Spectral gap of wires joined as a complete bipartite graph K₃,₃

The wires are AF, BD, CD, CF of length 1; AD, AE, BE, BF, CE of length 2. The Hamiltonian is −d²/dx², with ψ continuous and outgoing slopes that add up to zero at each vertex, so λ₁ = 0. Bound the gap λ₂. Does an extra wire raise it or lower it?

Bounds are rounded outwards (lower ones down, upper ones up). Percentages and ratios come from the printed bounds.

No single cut disconnects the graph, so rearrangement compares it with a ring of the same length 14: λ₂ ≥ π²/49 ≥ 0.201.

From above, take ψ linear on each wire, with A = −2, B = −2, C = −2, D = −5, E = 11, F = −5.

wire | ℓ | ∫ψ′² | ∫ψ | ∫ψ²
AD | 2 | 9/2 | −7 | 26
AE | 2 | 169/2 | 9 | 206/3
AF | 1 | 9 | −7/2 | 13
BD | 1 | 9 | −7/2 | 13
BE | 2 | 169/2 | 9 | 206/3
BF | 2 | 9/2 | −7 | 26
CD | 1 | 9 | −7/2 | 13
CE | 2 | 169/2 | 9 | 206/3
CF | 1 | 9 | −7/2 | 13
all | 14 | 597/2 | −1 | 310

With its mean removed, λ₂ ≤ (597/2)/(310 − (−1)²/14) = 4179/4339 ≤ 0.9632.

On all such functions, ∫ψ′² − 0.96∫ψ² has the diagonal (0.4, 0.4, 1.22, 1.22, −0.42, 1.22) and the off-diagonals −1.16 for ℓ = 1 and −0.82 for ℓ = 2. Of its pivots 0.400, 0.400, 1.22, −4.93, 0.418, 0.038, one is negative, so these functions' gap exceeds 0.96. The rest of a general ψ vanishes at the vertices, adds its energy without a cross term, and costs at least π²/4. By Cauchy–Schwarz, 1/λ₂ ≤ 1/0.96 + 4/π², so λ₂ ≥ 0.6911. Dividing the wires into equal elements, the same two arguments give:

length | nodes | lower | upper | width/upper | time
1 | 11 | 0.766 | 0.832 | 7.9% | 7 ms
1/2 | 25 | 0.776 | 0.793 | 2.1% | 2 ms
1/4 | 53 | 0.7788 | 0.7828 | 0.51% | 4 ms
1/8 | 109 | 0.77941 | 0.78038 | 0.12% | 9 ms

On a wire of length ℓ, a solution of energy k² is fixed by its end values, which allows an exact count. The number of levels below k² is Σ⌊kℓ/π⌋ plus the number of negative Gaussian pivots of the vertex matrix with diagonal Σ cot kℓ and off-diagonals −1/sin kℓ.

Here every kℓ is below π, so only the pivots count.

k | pivots, A to F | count
0.88293 | 0.427, 0.427, 1.45, −6.08, 0.646, 0.00036 | 1
0.88295 | 0.426, 0.426, 1.45, −6.08, 0.645, −0.00036 | 2

The count alone gives 0.779565 ≤ λ₂ ≤ 0.779601, and its lower bound is 3.9 times the first one.

An extra wire adds both a connection and some length. The same count is repeated for four of the 15 pairs of vertices, starting where the trial ψ differs most.

added | ℓ | trial ψ at its vertices | new λ₂ ≥ | new λ₂ ≤ | change of midpoint
DE | 1 | −5, 11 | 0.89696 | 0.89697 | +15%
DE | 3 | −5, 11 | 0.69612 | 0.69613 | −11%
DE | 8 | −5, 11 | 0.19352 | 0.19353 | −75%
CE | 1 | −2, 11 | 0.83500 | 0.83502 | +7.1%
CE | 3 | −2, 11 | 0.60823 | 0.60824 | −22%
CE | 8 | −2, 11 | 0.18769 | 0.18770 | −76%
BF | 1 | −2, −5 | 0.75153 | 0.75154 | −3.6%
BF | 3 | −2, −5 | 0.60745 | 0.60746 | −22%
BF | 8 | −2, −5 | 0.18821 | 0.18823 | −76%
AC | 1 | −2, −2 | 0.77123 | 0.77124 | −1.1%
AC | 3 | −2, −2 | 0.64568 | 0.64569 | −17%
AC | 8 | −2, −2 | 0.19046 | 0.19047 | −76%

Among these, the largest rise is 15%, for DE of length 1, and the largest fall is 76%, for CE of length 8.